Barta bounds for the 2sσ level of BHe⁶⁺ at R = 0.5

An electron in ℝ³ has H = −½Δ − 5/r_A − 2/r_B in atomic units, with A and B fixed 0.5 apart. With ξ = (r_A+r_B)/0.5 and η = (r_B−r_A)/0.5, 2sσ is f(ξ)g(η), where f has one node and g has no node. We enclose its energy E without any integral.

Bounds are rounded outwards (lower ones down, upper ones up). Gaps come from the printed bounds.

For E = −8p², 2r_Ar_B(H−E) acts on fg as the sum of
X = −(ξ²−1)∂² − 2ξ∂ + p²(ξ²−1) − 3.5ξ and Y = −(1−η²)∂² + 2η∂ + p²(1−η²) − 1.5η.
X's second eigenvalue α and Y's lowest β grow with p and cancel at 2sσ, so α + β ≥ 0 at some p proves E ≥ −8p². Barta's inequality, applied between the nodes, keeps them within the ranges of Xf/f and Yg/g for trial functions with the right numbers of nodes. These ratios have poles unless Xf and Yg vanish at the nodes.

From below, take p = 0.789, t = (ξ−1)/(ξ+1) in [0,1), and f = (ξ+1)^(1.22) e^(−0.789ξ)h(t). Then Xf/f has the term (1.578×2.22 − 3.5)ξ ≥ 0.00316, and the rest is −3.1452 − 1.4884t − [t(1−t)²h″ + (1 − 2.716t − 1.44t²)h′]/h. Put h = (t−0.316)exp(∫v dt) with v ≈ 0.0069, which makes Xf vanish at 0.316. That makes the rest
0.0125 − 0.0063t − 0.0038t² − (5×10⁻⁵)t³,
which runs from 0.0125 at t = 0 to 0.0023 at 1. Adding the ξ term's 0.00316, α ≥ 0.005.
Put g = exp(∫v dη) with v = 0.75. Then Yg/g = 0.6225 − 1.5η − 0.6225η² − (1−η²)(0.5625) + 2η(0.75)
= 0.0600 − 0.0600η²,
whose turning and end values are 0.0000 at η = −1, 0.0600 at 0 and 0.0000 at 1. So β ≥ 0.000, α + β ≥ 0.005, and E ≥ −8(0.789)² ≥ −4.981. Here and below, coefficients are shown rounded, but each step and value uses the exact ones.

From above, take p = 0.784, and f = (ξ+1)^(1.232) e^(−0.784ξ)h(t). Then Xf/f has the term (1.568×2.232 − 3.5)ξ ≤ −0.000224, and the rest is −3.1638 − 1.5178t − [t(1−t)²h″ + (1 − 2.672t − 1.464t²)h′]/h. Put h = (t−0.3194)exp(∫v dt) with v ≈ 0.0094, which makes Xf vanish at 0.3194. That makes the rest
−0.0423 + 0.0029t − 0.0049t² − (9×10⁻⁵)t³,
whose turning and end values are −0.0423 at t = 0, −0.0419 at 0.30 and −0.0443 at 1. Adding the ξ term's −0.000224, α ≤ −0.042.
Put g = exp(∫v dη) with v = 0.765. Then Yg/g = 0.6147 − 1.5η − 0.6147η² − (1−η²)(0.5852) + 2η(0.765)
= 0.0294 + 0.03η − 0.0294η²,
whose turning and end values are −0.0300 at η = −1, 0.0371 at 0.51 and 0.0300 at 1. So β ≤ 0.038, α + β ≤ −0.004, and E ≤ −8(0.784)² ≤ −4.917.

At p = 0.789, α's floor 0.005 becomes −0.45 with the node 0.316 at 0.306 and −0.21 with the node 0.316 at 0.326. At p = 0.789, β's floor 0.000 becomes −1.50 without the coefficient 0.75. Without (ξ+1)^(1.22), Xf/f would fall like −1.922ξ and give no bound.

Tuning p, the nodes and the polynomials in the two exponents, of the listed degrees in t and η, gives these bounds on E. It starts from a fit to the finite-difference results below. The slack is how far the floors lie under α and β at the true p.
degrees | lower | upper | gap/(−E) | slack under α, β | time
1, 0 | −6.77 | −3.58 | 65% | 0.0008, 2 | 70 ms
1, 1 | −4.963 | −4.922 | 0.83% | 0.0008, 0.03 | 70 ms
2, 2 | −4.9333 | −4.9273 | 0.12% | 5×10⁻⁵, 0.004 | 80 ms
2, 3 | −4.9299 | −4.9288 | 0.022% | 5×10⁻⁵, 0.0007 | 70 ms
3, 4 | −4.92924 | −4.92909 | 0.0030% | 3×10⁻⁶, 8×10⁻⁵ | 80 ms
4, 6 | −4.9291558 | −4.9291543 | 3.0×10⁻⁵% | <10⁻⁶, <10⁻⁶ | 0.1 s

Finite differences, uncertified, give E ≈ −4.92915 and α = −β ≈ −0.03128, with f vanishing at t ≈ 0.319.